Weighted clusters for the spin-1/2 Heisenberg model on the pendant-spin tungsten carbide net, J = (0.3, −1)

Spins 1/2 sit on the infinite tungsten carbide net with one extra site hanging from every site. Its 3D cell has four sites (A1, A2, B1, B2), and A2(−1,0,0) is A2 shifted by (−1,0,0) cells. Each cell's eight bonds form two symmetry classes:
class 1, J₁ = 0.3: A1–A2, A1–A2(−1,0,0), A1–A2(0,1,0), A1–A2(0,0,1), A1–A2(−1,0,1), A1–A2(0,1,1) (making a connected net)
class 2, J₂ = −1: A1–B1, A2–B2 (to the pendant sites, making dimers)
H = Σ J Sᵢ·Sⱼ counts each bond once, with ħ = 1. Bound the ground-state energy per site, e.

Bounds are rounded outwards (lower ones down, upper ones up), and a tiny safety margin can shift even round values. Gaps and percentages come from the printed numbers.

Let c₁, c₂ be the means of ⟨S·S⟩ over each class. Then e = 0.45 c₁ − 0.5 c₂. Adding angular momenta shows −c₂ ≥ −1/4 on a bond and 6c₁ ≥ −2 on a six-arm star (A1, A2, A2(−1,0,0), A2(0,1,0), A2(0,0,1), A2(−1,0,1), A2(0,1,1)). Multiplying by 0.5 and 0.075 and summing gives e ≥ −0.2750.

Any state bounds e from above. These repeat a unit along the given cell vectors, perhaps with commuting or disjoint gates on top, so that interval arithmetic can evaluate them on the infinite lattice.
optimized unit | repeated by | e ≤
four unentangled spins | (1,0,0) (0,1,0) (0,0,1) | −0.2375 + 10⁻⁶
four spins with 8 commuting gates exp(−iθSᶻSᶻ), one a bond, in local axes | (1,0,0) (0,1,0) (0,0,1) | −0.2504
one 16-site cluster | (2,2,0) (1,0,1) (0,1,1) | −0.2447
one 16-site cluster joined by two 4-site gates | (1,2,0) (1,0,1) (1,0,−1) | −0.2492

For Anderson's cluster bound, spread one cell's total couplings, 1.8 for c₁ and −2 for c₂, over the matching terms in a cluster, to make an operator W. Averaged over its symmetry copies, ⟨W⟩ = 4e in the ground state, so e ≥ λ/4 for its lowest eigenvalue λ. The weights can be tuned, and other terms added with weights that cancel over equivalent places, since neither changes that average. These are six of 44 clusters tried with tuned weights, each the best trade-off of bound and simplicity in its size range, except IV, picked as a weaker contrast:
I, a class-2 bond with three of its six neighbours: A1, B1, A2, A2(−1,0,0), A2(0,1,0)
II, A1 with its seven neighbours: A1, B1, A2, A2(−1,0,0), A2(0,1,0), A2(0,0,1), A2(−1,0,1), A2(0,1,1)
III, a class-2 bond with its six neighbours and two further sites: A1, B1, A2, A2(−1,0,0), A2(0,1,0), A2(0,0,1), A2(−1,0,1), A2(0,1,1), A1(0,0,−1), B2
IV, a class-1 hexagon with six of its 24 neighbours: A1, A2, A1(1,0,0), A2(1,1,0), A1(1,1,0), A2(0,1,0), B1, B2, B1(1,0,0), B2(0,1,0), B1(1,1,0), B2(1,1,0)
V, A1 with six of its seven neighbours and six further sites: A1, A2, A2(−1,0,0), A2(0,1,0), A2(0,0,1), A2(−1,0,1), A2(0,1,1), B2, B2(−1,0,0), B2(0,1,0), B2(0,0,1), B2(−1,0,1), B2(0,1,1)
VI, A1 with its seven neighbours and eight further sites: A1, B1, A2, A2(−1,0,0), A2(0,1,0), A2(0,0,1), A2(−1,0,1), A2(0,1,1), A1(0,0,1), A1(0,0,−1), B2, B2(−1,0,0), B2(0,1,0), B2(0,0,1), B2(−1,0,1), B2(0,1,1)

The table has certified lower bounds on e, with the number of free weights in brackets. The gap is from a row's best bound to the best trial state's energy, relative to that energy's magnitude, 0.2504.
cluster | sites | bonds by class | equal weights | tuned weights | added pair terms | added four-site terms | gap | seconds
I | 5 | 3+1 | −0.3126 | none free | none free | none free | 25% | <0.1
II | 8 | 6+1 | −0.2751 | none free | none free | none free | 9.9% | 0.1
III | 10 | 9+2 | −0.2805 | −0.2722 (6) | −0.2698 (20) | −0.2698 (189) | 7.7% | 0.9
IV | 12 | 6+6 | −0.3012 | none free | none free | none free | 20% | 0.1
V | 13 | 6+6 | −0.2705 | none free | none free | none free | 8.0% | 0.3
VI | 16 | 12+7 | −0.2766 | −0.2688 (2) | −0.2599 (6) | not run | 3.8% | 25
On VI, tuned weights close 30% of the gap from −0.2766 and added pair terms 34%. The 10 sites of III beat the 12 of IV by 0.0314.

Number the sites of V from 1 to 13. Equal weights put 0.3 for c₁ on 1–2, 1–3, 1–4, 1–5, 1–6, 1–7; −1/3 for c₂ on 2–8, 3–9, 4–10, 5–11, 6–12, 7–13. For total Sᶻ = 7/2, 9/2, 11/2, 13/2, W's lowest levels are −1.0817, −1.0817, −1.0817, −0.0500, and no other sector goes below the least of them. Interval Cholesky factorization proves W ≥ −1.0817, so e ≥ −0.2705.

The best lower bound is the table's entry for VI with added pair terms, whose certificate isn't printed. So −0.2599 ≤ e ≤ −0.2504, which is 0.0129 to 0.0224 below the unentangled state's −0.2375. Quantum Monte Carlo on 864 sites at temperature 1/40 gives an uncertified −0.2535 ± 0.0001, 67% of the way from the lower bound to the upper.
uncertified mean | optimum of cluster VI | best trial state | difference × coefficient in e
c₁ | −0.3056 | −0.2892 | 0.0074
c₂ | 0.2447 | 0.2406 | 0.0021
The last column adds up to 0.0095, which is cluster VI's gap.

Reusing cluster V, without added terms, at other values of J₁ gives these bounds, beside its uncertified means:
J₁ | e ≥ | c₁ | c₂
−0.3 | −0.2376 | 0.25 | 0.25
−0.1 | −0.1626 | 0.25 | 0.25
0.1 | −0.1719 | −0.32 | 0.25
0.5 | −0.3700 | −0.33 | 0.24
0.7 | −0.4698 | −0.33 | 0.24
1.1 | −0.6695 | −0.33 | 0.24
Used as a trial state at another J₁, the original ground state has energy e + (1.5 c₁)(J₁ − 0.3), which can't be below that row's bound. Since e ≤ −0.2504, J₁ = 1.1 gives c₁ ≥ (−0.6695 + 0.2504)/1.2 ≥ −0.350 and J₁ = 0.1 gives c₁ ≤ (−0.1719 + 0.2504)/(−0.3) ≤ −0.261.